A particle in a polyiamond of 26 triangles

·· ·· ·· ▼A ▲B ·· ▲C ·· ·· ·· ··
·· ▲D ▼E ▲F ▼G ▲H ▼I ▲J ▼K ·· ··
▲L ▼M ▲N ▼O ▲P ▼Q ▲R ▼S ▲T ▼U ▲V
·· ·· ·· ▲W ▼X ·· ▼Y ·· ▼Z ·· ··

These equilateral triangles of side 1 are joined along their common edges. Bound the lowest eigenvalue λ₁ of the continuum −∇² with hard walls. Then enclose the next levels.

Bounds are rounded outwards (lower ones down, upper ones up), and the tabulated levels μ are rounded down. Gaps and ratios come from the printed bounds.

The area is 13√3/2, so Faber–Krahn gives λ₁ ≥ 1.613. Along the three lattice directions, chord lengths ℓ are at most (6, 4, 4) in Q; (4, 4, 4) in H; (6, 4, 3) in P and R. Each chord costs at least π²/ℓ², |∇ψ|² is 2/3 of the three squared derivatives' sum, and no triangle, listed or not, has a smaller Σ1/ℓ² than the first, so λ₁ ≥ (2π²/3)(1/36 + 1/16 + 1/16) ≥ 1.005.

Crouzeix–Raviart functions are linear on each triangle and match only at edge midpoints. Their lowest level μ obeys μu = 16u − 4s, where s sums u over the other edges of an edge's two triangles. By Collatz–Wielandt, the largest s/u for any positive u on the 28 inner edges bounds μ from below:

edge | u | s | s/u ≤
AB | 12 | 42 | 3.500
BG | 42 | 12 + 60 + 73 = 145 | 3.453
CI | 37 | 71 + 56 = 127 | 3.433
DE | 15 | 12 + 38 = 50 | 3.334
DM | 12 | 15 + 9 + 17 = 41 | 3.417
EF | 38 | 15 + 60 + 56 = 131 | 3.448
FG | 60 | 42 + 38 + 56 + 73 = 209 | 3.484
FO | 56 | 38 + 60 + 38 + 60 = 196 | 3.500
GH | 73 | 42 + 60 + 71 + 83 = 256 | 3.507
HI | 71 | 37 + 73 + 83 + 56 = 249 | 3.508
HQ | 83 | 73 + 71 + 74 + 73 = 291 | 3.507
IJ | 56 | 37 + 71 + 32 + 55 = 195 | 3.483
JK | 32 | 56 + 55 = 111 | 3.469
JS | 55 | 56 + 32 + 60 + 44 = 192 | 3.491
LM | 9 | 12 + 17 = 29 | 3.223
MN | 17 | 12 + 9 + 38 = 59 | 3.471
NO | 38 | 56 + 17 + 60 = 133 | 3.500
OP | 60 | 56 + 38 + 74 + 42 = 210 | 3.500
PQ | 74 | 83 + 60 + 42 + 73 = 258 | 3.487
PX | 42 | 60 + 74 + 12 = 146 | 3.477
QR | 73 | 83 + 74 + 60 + 38 = 255 | 3.494
RS | 60 | 55 + 73 + 38 + 44 = 210 | 3.500
RY | 38 | 73 + 60 = 133 | 3.500
ST | 44 | 55 + 60 + 20 + 19 = 154 | 3.500
TU | 20 | 44 + 19 + 6 = 69 | 3.450
TZ | 19 | 44 + 20 = 64 | 3.369
UV | 6 | 20 | 3.334
WX | 12 | 42 | 3.500

So μ ≥ 16 − 4×249/71 = 140/71, from HI. Liu's bound 1/λ₁ ≤ 1/μ + (0.1893h)² allows for what such functions miss on triangles of side h. With h = 1 it gives λ₁ ≥ 1.841. From above, take a continuous piecewise linear ψ with these values on the lattice with h = 1/2, where dots lie on the wall:

             ·   ·   ·       ·
               ·   1   ·   ·   ·
         ·   ·   ·   5   ·   4   ·   ·   ·
       ·   4   8  11  12  11   8   3   ·
     ·   4   9  13  16  16  13   8   ·   ·   ·
   ·   2   5   8  11  12  11   8   4   1   0   ·
 ·   ·   ·   ·   ·   5   ·   4   ·   1   ·   ·   ·
               ·   1   ·   ·   ·   ·   ·
             ·   ·   ·       ·       ·

With Σψ² = 2195 and Σψψ′ = 5261 over neighbouring pairs, λ₁ ≤ 32(6585 − 5261)/(6585 + 5261) ≤ 3.577. On finer meshes, the same two methods give:

h | edges | μ | lower | upper | gap/upper | time
1/2 | 134 | 2.572 | 2.514 | 3.567 | 30% | 8 ms
1/4 | 580 | 2.8096 | 2.792 | 3.195 | 13% | 20 ms
1/8 | 2408 | 2.910 | 2.905 | 3.068 | 5.3% | 40 ms
1/16 | 9808 | 2.95328 | 2.952 | 3.020 | 2.3% | 0.7 s (also bounding λ₂ to λ₉)

The finest mesh also proves λ₂ ≥ ρ = 5.02. For a normalized trial state u of energy Λ < ρ and a field σ with div σ = −Λu, let η² = ∫|σ − ∇u|². Lehmann–Goerisch gives 1/λ₁ ≤ 1/Λ + ρη²/(Λ²(ρ − Λ)).

degree | triangles | η² | lower | upper Λ | gap/upper | time
2 | 104 | 0.13 | 2.77 | 3.08 | 10% | 10 ms
4 | 104 | 0.034 | 2.923 | 3.0064 | 2.8% | 20 ms
2 | 272, graded | 0.0172 | 2.958 | 3.001 | 1.4% | 20 ms
4 | 440, graded | 0.00016 | 2.98510 | 2.98550 | 0.013% | 50 ms

With λ₆ ≥ 12.1 and five trial states of degree 4, the matrix form of the same bound gives:

level | Liu, h = 1/16 | lower | upper | upper over λ₁'s
2 | 5.026 | 5.06027 | 5.06080 | 1.70
3 | 7.730 | 7.7793 | 7.7805 | 2.61
4 | 9.217 | 9.3295 | 9.3343 | 3.13
5 | 10.51 | 10.6029 | 10.6090 | 3.55